Energy bounds for the spin-½ Heisenberg chain with bonds from the substitution A → AABB, B → AA

An infinite chain has spins Sₙ of length ½ (ħ = 1). A bond of type A adds Sₙ·Sₙ₊₁ to H, and one of type B adds −Sₙ·Sₙ₊₁. The letters are those of the infinite word that A → AABB, B → AA generates. Bound the ground-state energy per site, e.

Bounds are rounded outwards (lower ones down, upper ones up). Gaps come from the printed bounds.

The word begins AABBAABBAAAAAABBAABBAAAA. The letter counts transform by [[2, 2], [2, 0]], with leading eigenvalue 1 + √5, so A and B have frequencies (−1 + √5)/2 and (3 − √5)/2. Counting longer words in the substituted ones gives theirs likewise. Share each term equally among the windows of three spins that hold it. H is the sum of the windows' operators, so e is at least the mean of their lowest levels.

bonds | frequency | operator | lowest level
AA | (−5 + 3√5)/4 | 0.5 S₁·S₂ + 0.5 S₂·S₃ | −0.5
AB | (3 − √5)/4 | 0.5 S₁·S₂ − 0.5 S₂·S₃ | −√3/4 ≈ −0.4330
BA | (3 − √5)/4 | −0.5 S₁·S₂ + 0.5 S₂·S₃ | −√3/4 ≈ −0.4330
BB | (3 − √5)/4 | −0.5 S₁·S₂ − 0.5 S₂·S₃ | −0.25

So e ≥ −0.4267.

On four spins equal shares give −0.4208. Shares may depend on the word, if they still add up along the chain. These optimized and rounded ones do better:

bonds | frequency | operator | lowest level
AAA | −2 + √5 | 0.3 S₁·S₂ + 0.4 S₂·S₃ + 0.3 S₃·S₄ | −(5 + 2√7)/20 ≈ −0.5146
AAB | (3 − √5)/4 | 0.3 S₁·S₂ + 0.7 S₂·S₃ − S₃·S₄ | −0.7226
ABB | (3 − √5)/4 | 0 | 0
BAA | (3 − √5)/4 | −S₁·S₂ + 0.7 S₂·S₃ + 0.3 S₃·S₄ | −0.7226
BBA | (3 − √5)/4 | 0 | 0

So e ≥ −0.3975.

On five spins equal shares give −0.4037. These optimized and rounded ones do better:

bonds | frequency | operator | lowest level
AAAA | (−6 + 3√5)/4 | 0.2 S₁·S₂ + 0.3 S₂·S₃ + 0.3 S₃·S₄ + 0.2 S₄·S₅ | −0.4692
AAAB | (−2 + √5)/4 | 0.2 S₁·S₂ + 0.5 S₂·S₃ + 0.8 S₃·S₄ − S₄·S₅ | −0.9592
AABB | (3 − √5)/4 | 0 | 0
ABBA | (3 − √5)/4 | 0 | 0
BAAA | (−2 + √5)/4 | −S₁·S₂ + 0.8 S₂·S₃ + 0.5 S₃·S₄ + 0.2 S₄·S₅ | −0.9592
BAAB | (5 − 2√5)/4 | −S₁·S₂ + S₂·S₃ + S₃·S₄ − S₄·S₅ | −(1 + √21)/4 ≈ −1.3956
BBAA | (3 − √5)/4 | 0 | 0

So e ≥ −0.3805.

From above, cut the chain into blocks in symmetrized ground states, so that cut bonds average to zero. For example, open blocks have ground energies −0.750 for A, −0.250 for B, −1.616 for AAA, −1.202 for AAB and −1.105 for ABB. Optimized cuts give e ≤ −0.279 for blocks of up to 2 spins, −0.324 for 4, −0.335 for 6, −0.346 for 8, −0.350 for 10, −0.356 for 12 and −0.356 for 14. With up to six, the main blocks are AABBA (35% of the spins), AAAAB (24%) and ABBAA (11%). After 6 substitutions A and B become blocks of 1344 and 832 spins that tile the chain with the frequencies of A and B. On them, matrix-product states of bond dimension 16 have energies of at most −498.384 and −307.889, so the mean energy over the mean length gives e ≤ −0.37061.

In the optimized lower bounds below, each window may pass to the next any operator on their common spins, which can beat the shares printed above. A gap is the distance to −0.37061, as a fraction of |e| ≈ 0.37061.

spins | words | equal shares | gap | optimized | gap | time
3 | 4 | −0.4267 | 15% | −0.4267 | 15% | 0.1 s
4 | 5 | −0.4208 | 14% | −0.3974 | 7.2% | 0.2 s
5 | 7 | −0.4037 | 8.9% | −0.3800 | 2.5% | 0.4 s
6 | 9 | −0.400 | 7.9% | −0.3773 | 1.8% | 0.7 s
7 | 11 | −0.395 | 6.6% | −0.3750 | 1.2% | 2 s
8 | 12 | −0.391 | 5.5% | −0.37160 | 0.27% | 5 s

Hence −0.37160 ≤ e ≤ −0.37061. The lower bound comes from the optimized windows of eight spins in this table, by a separate certificate that is not printed.